Whole electrons as constraints: diazirine (CH₂N₂) as the C–H1 bond stretches, (8e, 8o)

The model geometry is C2v, with these bond lengths in Å: each C–N 1.46; N1–N2 1.22; each C–H 1.09. Angle: H1–C–N1 118°. Dihedral: H1–C–N1–N2 about −104°. From there C–H1 is set to r = 1.09, 2.2, 2.7 and 3.5 Å, the pieces moving rigidly. At each point H is the Coulomb Hamiltonian of 8 electrons in the 8 active orbitals of a ¹A′ CASSCF/cc-pVDZ solution, with 7 inner orbitals (4 a′, 3 a″) kept full. This finite model is defined by its integrals in double precision, and its lower bounds say nothing about the continuum.

The active orbitals are rotated to diagonalize their Löwdin population on one side of the bond, A (C, N1, N2 and H2), assigned to A if that exceeds ½, and made natural within each side. At 3.5 Å, A has orbitals 1, 2, 3, 4, 5, 6 and 7 of these (Cs labels):
1 (a′): σ(C–H2); H2 1s 40%, C 2p 30%
2 (a′): σ(N1–N2); N 2p 92%
3 (a′): mixed; N 2p 91%
4 (a′): on C; C 2p 68%, C 2s 20%
5 (a″): mixed; N 2p 99%
6 (a″): σ*(N1–N2); N 2p 73%, N 2s 22%
7 (a′): σ*(C–H2); H2 1s 53%, C 2p 28%
8 (a′): H1 1s

E(r) is H's lowest singlet eigenvalue, in millihartree (mEh) from −147.961 hartree, and the stretching energy is E(3.5 Å) − E(1.09 Å). Do the density-matrix lower bounds share out fractions of an electron, and what does it buy to forbid that?

Energy bounds are rounded outwards (lower ones down, upper ones up). The gaps and percentages that follow come from the printed numbers.

⟨H⟩ is linear in the one- and two-electron density matrices (the moments), so its minimum under conditions that every state obeys is a lower bound, here certified in interval arithmetic. The minimizing moments are called the optimum. With annihilators a, occupations n = a†a and their total N, ⟨B†B⟩ ≥ 0 for any linear combination B of monomials aa (D), a†a† (Q) or a†a (G). For aaa (T1) or a†aa (T2), the three-electron terms cancel in ⟨B†B + BB†⟩ ≥ 0. The moments are spin-invariant, and obey the sum rules ⟨X(N − 8)⟩ = ⟨XS_z⟩ = 0 for X = 1 or a†a.

A count K, meaning a sum of occupations with integer coefficients, has integer eigenvalues, so ⟨(K − j)(K − j − 1)⟩ ≥ 0 for every whole j. This cut is linear in the moments. It says that if ⟨K⟩ has the fractional part f, then K's variance is at least f(1 − f), where G only asks for 0.

Full CI gives a numerically exact trial state Ψ, and a stretching energy of 170.122 mEh. Each lower bound below is followed by its gap to the trial energy, as a share of that. N_A counts the active electrons on A, and is listed by its mean and variance (rounded and uncertified).
r | E ≤ | N_A in Ψ | E ≥ by DQG | its N_A | E ≥ by DQG+T1+T2 | its N_A
1.09 Å | −0.125 | 7.113, 0.406 | −4.28 (2.4%) | 7.112, 0.404 | −0.256 (0.077%) | 7.113, 0.405
2.2 Å | 138.305 | 6.984, 0.143 | 131.48 (4.0%) | 6.978, 0.144 | 138.029 (0.16%) | 6.983, 0.143
2.7 Å | 161.902 | 6.989, 0.048 | 155.01 (4.1%) | 6.986, 0.049 | 161.601 (0.18%) | 6.989, 0.048
3.5 Å | 169.997 | 6.998, 0.005 | 163.55 (3.8%) | 6.997, 0.006 | 169.705 (0.17%) | 6.998, 0.005
At 3.5 Å neither optimum clearly breaks the cut for N_A, but other counts can still be too sharp.

At 3.5 Å, Ψ has the leading weights |22210001⟩ 0.939, |22012001⟩ 0.025, |21111101⟩ 0.012, |02210021⟩ 0.0056 (digits are occupations), and the mean occupations 1.98, 1.98, 1.93, 0.99, 0.07, 0.02, 0.02, 1.00. The DQG optimum has 1.98, 1.97, 1.92, 0.99, 0.09, 0.03, 0.02, 1.00. A search over coefficients 0 and ±1 now adds, at first one at a time, cuts that are violated by over 0.001 (n with no arrow counts both spins). Each line describes the optimum under the cuts above it, only the first few are shown, and a sum marked ≈ was taken before rounding. From DQG, each line's cut is the best of up to six tried.

From DQG, where E ≥ 163.55:
K = n₂↑ + n₄↓ + n₆↑ + n₇↓ − n₂↓ − n₆↓ − n₇↑ has the mean 0.4947 and the variance 0.2412, below 0.4947×0.5053 = 0.2500 (in Ψ, 0.4969 and 0.2556). Imposing ⟨K(K − 1)⟩ ≥ 0 gives E ≥ 163.61, with 0.9% of the gap closed.
K = n₃ + n₄ + n₅↑ + n₈ − n₂ − n₆ has the mean 1.960 and the variance 0.027, below 0.960×0.040 = 0.038 (in Ψ, 1.963 and 0.044). Imposing ⟨(K − 1)(K − 2)⟩ ≥ 0 gives E ≥ 163.65, with 1.6% of the gap closed so far.
K = n₂↑ + n₅↑ + n₆↑ has the mean 1.0422 and the variance 0.0386, below 0.0422×0.9578 = 0.0404 (in Ψ, 1.0366 and 0.0363). Imposing ⟨(K − 1)(K − 2)⟩ ≥ 0 gives E ≥ 163.71, with 2.5% of the gap closed so far.
K = n₃↑ + n₅↑ + n₆↑ has the mean 1.0171 and the variance 0.0151, below 0.0171×0.9829 = 0.0168 (in Ψ, 1.0141 and 0.0147). Imposing ⟨(K − 1)(K − 2)⟩ ≥ 0 gives E ≥ 163.76, with 3.3% of the gap closed so far.

At 2.2 Å, the orbitals are 1 [σ(C–H2), a′], 2 [σ(N1–N2), a′], 3 [mixed, a′], 4 [on C, a′], 5 [mixed, a″], 6 [σ*(N1–N2), a″], 7 [σ*(C–H2), a′] and 8 [H1 1s, a′], with the first 7 on A. Ψ has the leading weights |22210001⟩ 0.807, |22200002⟩ 0.075, |22220000⟩ 0.060, |22012001⟩ 0.022, and the mean occupations 1.98, 1.98, 1.93, 0.98, 0.07, 0.02, 0.02, 1.02. The DQG optimum has 1.98, 1.97, 1.92, 0.97, 0.08, 0.03, 0.02, 1.02.

From DQG, where E ≥ 131.48:
K = n₂ + n₅↑ + n₆ has the mean 2.0411 and the variance 0.0349, below 0.0411×0.9589 = 0.0394 (in Ψ, 2.0368 and 0.0389). Imposing ⟨(K − 2)(K − 3)⟩ ≥ 0 gives E ≥ 131.52, with 0.6% of the gap closed.
K = n₃↑ + n₄↑ + n₈↑ has the mean 1.9587 and the variance 0.0374, below 0.9587×0.0413 = 0.0396 (in Ψ, 1.9630 and 0.0367). Imposing ⟨(K − 1)(K − 2)⟩ ≥ 0 gives E ≥ 131.54, with 0.9% of the gap closed so far.
K = n₂↑ + n₅↑ + n₆↑ has the mean 1.0414 and the variance 0.0387, below 0.0414×0.9586 = 0.0397 (in Ψ, 1.0370 and 0.0368). Imposing ⟨(K − 1)(K − 2)⟩ ≥ 0 gives E ≥ 131.58, with 1.5% of the gap closed so far.

The lower bounds after up to 13 such cuts each (at most 12 a round), with the share of each gap that the cut for N_A alone closes, and that all of them close (– if the search found none violated by over 0.001 at the start, or there was no gap):
r | DQG and cuts | N_A alone | all cuts | DQG+T1+T2 and cuts | N_A alone | all cuts
1.09 Å | −4.17 (2.4%) | – | 2.6% | −0.256 (0.077%) | – | –
2.2 Å | 131.60 (3.9%) | – | 1.8% | 138.029 (0.16%) | – | –
2.7 Å | 155.16 (4.0%) | – | 2.2% | 161.601 (0.18%) | – | –
3.5 Å | 163.78 (3.7%) | – | 3.6% | 169.705 (0.17%) | – | –

At 3.5 Å, DQG with cuts (27 s, the whole search included) is still looser than DQG+T1+T2 without (9.0 s). In this orbital space the stretching energy is at least 163.55 − (−0.125) = 163.675 mEh by DQG, and at least 169.705 − (−0.125) = 169.83 by DQG+T1+T2.